Electrons at fillings 1/7, 1/3 and 1/2 of the lowest Landau level, above a metal gate

Spin-polarized electrons on the infinite plane are confined to the lowest Landau level, with ν particles per flux quantum. Lengths are in magnetic lengths ℓ, and energies in e²/ℓ. A metal plane at distance 0.6 gives each charge an opposite image. The pair potential is v(r) = 1/r − 1/√(r² + 1.44), with transform v̂(k) = 2π(1 − exp(−1.2k))/k. We bound ε, the least interaction energy per particle less the uniform mean field, in this projected model.

Bounds are rounded outwards: lower ones and their terms down, and upper ones (the trial states' energies) up. Gaps and percentages come from the printed numbers.

The guiding centres Rⱼ have a structure factor s = ⟨|Σⱼ exp(ik·Rⱼ)|²⟩/N ≥ 0, averaged over angles and without the mean density's peak. Write x = k² and [f] = ∫s f exp(−x/2) dx. A particle has on average aₘ = 2ν − 2(−1)ᵐ + [Lₘ] ≥ 0 partners of relative angular momentum m, with Laguerre's Lₘ(x). The statistics make aₘ = 0 for even m. With U = v̂/(4π), ε = ε₀ + [U]/2, where ε₀ = −½∫U exp(−x/2) dx = −0.330370, rounded down. Since s ≥ 0, any W ≤ U has [W] ≤ [U]. A certificate is a W whose moment the constraints bound from below. Interval arithmetic proves each inequality for all x > 0.

Those are the pair constraints. For three-fermion operators O, ⟨O†O + OO†⟩ ≥ 0 gives matrix conditions on the same unknowns. T2 is for a pair with odd m and a hole with angular momentum j about it, up to some m + j. Its diagonal is aₘ/4 + [ψ] ≥ 1, where ψ = 2(i!/(i + l)!) xˡ Lᵢ⁽ˡ⁾(x)² exp(−x/2), i = min(m, j) and l = |m − j|. T1 is for three particles, up to some total angular momentum, and starts with 3a₁ + a₃ ≥ 16 − 16/(3ν).

ν = 1/7. Use T2 for m = 3 and j = 4, with ψ = (1/2)x(4 − 6x + 2x² − (1/6)x³)² exp(−x/2).
W = 0.356L₀ + 0.054L₁ + 0.014L₂ + 0.00425L₃ + 0.001ψ = 0.42825 − 0.09475x + 0.02675x²/2 − 0.00425x³/6 + 0.001ψ ≤ U

x | 0.5 | 1 | 1.5 | 2 | 4 | 7 | 10.5 | 15
U | 0.4044 | 0.3494 | 0.3144 | 0.2888 | 0.2273 | 0.1811 | 0.1511 | 0.1279
W | 0.3846 | 0.3462 | 0.3142 | 0.2872 | 0.2184 | 0.1783 | 0.1152 | −0.2108

So [W] = 0.6245 − 0.8565ν + 0.054a₁ + 0.004a₃ + 0.001(a₃/4 + [ψ] − 1), and ε ≥ −0.330370 + 0.251071 = −0.079299.

ν = 1/3. Use T2 for m = 1 and j = 2, with ψ = x(2 − x)² exp(−x/2). The optimum with pair constraints alone violates it, with a₁/4 + [ψ] = 0.851.
W = 0.34L₀ + 0.04395L₁ + 0.0074L₂ + 0.0009L₃ + 0.0042ψ = 0.39225 − 0.06145x + 0.0101x²/2 − 0.0009x³/6 + 0.0042ψ ≤ U

x | 0.5 | 1 | 2.4 | 4 | 5.7 | 12.4
U | 0.4044 | 0.3494 | 0.2725 | 0.2273 | 0.1975 | 0.1399
W | 0.3664 | 0.3382 | 0.2723 | 0.2267 | 0.1972 | 0.1322

So [W] = 0.6093 − 0.7845ν + 0.0429a₁ + 0.0009a₃ + 0.0042(a₁/4 + [ψ] − 1), and ε ≥ −0.33037 + 0.17390 = −0.15647.

ν = 1/2. Use T2 for m = 1 and j = 4, with ψ = (1/12)x³(4 − x)² exp(−x/2). The optimum with pair constraints alone violates it, with a₁/4 + [ψ] = 0.559.
W = 0.324L₀ + 0.04525L₁ + 0.004L₂ + 0.014L₃ + 0.013ψ = 0.38725 − 0.09525x + 0.046x²/2 − 0.014x³/6 + 0.013ψ ≤ U

x | 0.5 | 1 | 2 | 2.9 | 4 | 5.4 | 7 | 10
U | 0.4044 | 0.3494 | 0.2888 | 0.2556 | 0.2273 | 0.2019 | 0.1811 | 0.1546
W | 0.3464 | 0.3186 | 0.2828 | 0.2550 | 0.2249 | 0.1986 | 0.1482 | −0.3358

So [W] ≥ 0.23791 + 0.013(a₁/4 + [ψ] − 1) + 0.014(3a₁ + a₃ − 16/3), and ε ≥ −0.33037 + 0.11895 = −0.21142.

Upper bounds come from Hartree–Fock states. Uniform occupation gives νε₀, and each density wave adds its direct energy less its exchange. Each crystal starts as named and is iterated towards self-consistency, which changes its pattern where marked.

State | ν = 1/7 | ν = 1/3 | ν = 1/2
uniform occupation | −0.04719 | −0.1101 | −0.1651
stripes | −0.06788 (period 4.9) | −0.1378 (period 4) | −0.1884 (period 3.8)
triangular Wigner crystal | −0.07339 | −0.1454 | −0.1911
triangular crystal of 2-particle bubbles | −0.07144 (relaxed to a honeycomb) | −0.1281 | −0.1862

Optimized lower bounds follow, first from the pair constraints up to a given m, and last with one group of them left out.

Constraints | ν = 1/7 | ν = 1/3 | ν = 1/2 | Time
s ≥ 0 alone | −0.33037 | −0.3304 | −0.3304 | –
m ≤ 1 | −0.09468 | −0.1620 | −0.2168 | 0.03 s
m ≤ 3 | −0.07892 | −0.1569 | −0.2168 | 0.04 s
m ≤ 5 | −0.07556 | −0.1569 | −0.2168 | 0.04 s
m ≤ 7 | −0.07461 | −0.1569 | −0.2142 | 0.04 s
m ≤ 11 | −0.07430 | −0.1566 | −0.2141 | 0.08 s
m ≤ 15 | −0.07430 | −0.1564 | −0.2141 | 0.08 s
m ≤ 19 | −0.07429 | −0.1564 | −0.2141 | 0.09 s
pairs and T1 to 15 | −0.07429 | −0.1564 | −0.2068 | 0.2 s
pairs and T2 to 4 | −0.07429 | −0.1560 | −0.2134 | 0.1 s
pairs and T2 to 10 | −0.07429 | −0.1543 | −0.2036 | 0.3 s
pairs and T1 to 15 and T2 to 16 | −0.07427 | −0.1541 | −0.2031 | 1 s
m ≤ 19 without the statistics' zeros | −0.07430 | −0.1568 | −0.2164 | –
m ≤ 19 without aₘ ≥ 0 | −0.13106 | −0.1754 | −0.2142 | –

With gaps relative to the best trial state's gain over uniform occupation:
At ν = 1/7, −0.07427 ≤ ε ≤ −0.07339 (3.4%); T1 and T2 close 2.2% of the gap that pairs leave.
At ν = 1/3, −0.1541 ≤ ε ≤ −0.1454 (25%); T1 and T2 close 21% of the gap that pairs leave.
At ν = 1/2, −0.2031 ≤ ε ≤ −0.1911 (46%); T1 and T2 close 48% of the gap that pairs leave.

The first amplitudes at the relaxations' optima are uncertified, and 0 means under 0.0005.

m | 1 | 3 | 5 | 7
pseudopotential Vₘ | 0.0727 | 0.0173 | 0.00812 | 0.00490
ν = 1/7: aₘ with pair constraints | 0 | 0 | 0 | 0
with T1 and T2 | 0 | 0 | 0 | 0
in the best trial state | 0 | 0.01 | 0.10 | 0.39
ν = 1/3: aₘ with pair constraints | 0 | 0.38 | 4.96 | 0.89
with T1 and T2 | 0 | 1.44 | 2.46 | 1.40
in the best trial state | 0.28 | 1.40 | 2.08 | 1.52
ν = 1/2: aₘ with pair constraints | 0.17 | 4.65 | 1.55 | 0
with T1 and T2 | 0.71 | 3.20 | 2.05 | 1.24
in the best trial state | 1.17 | 2.58 | 1.99 | 1.50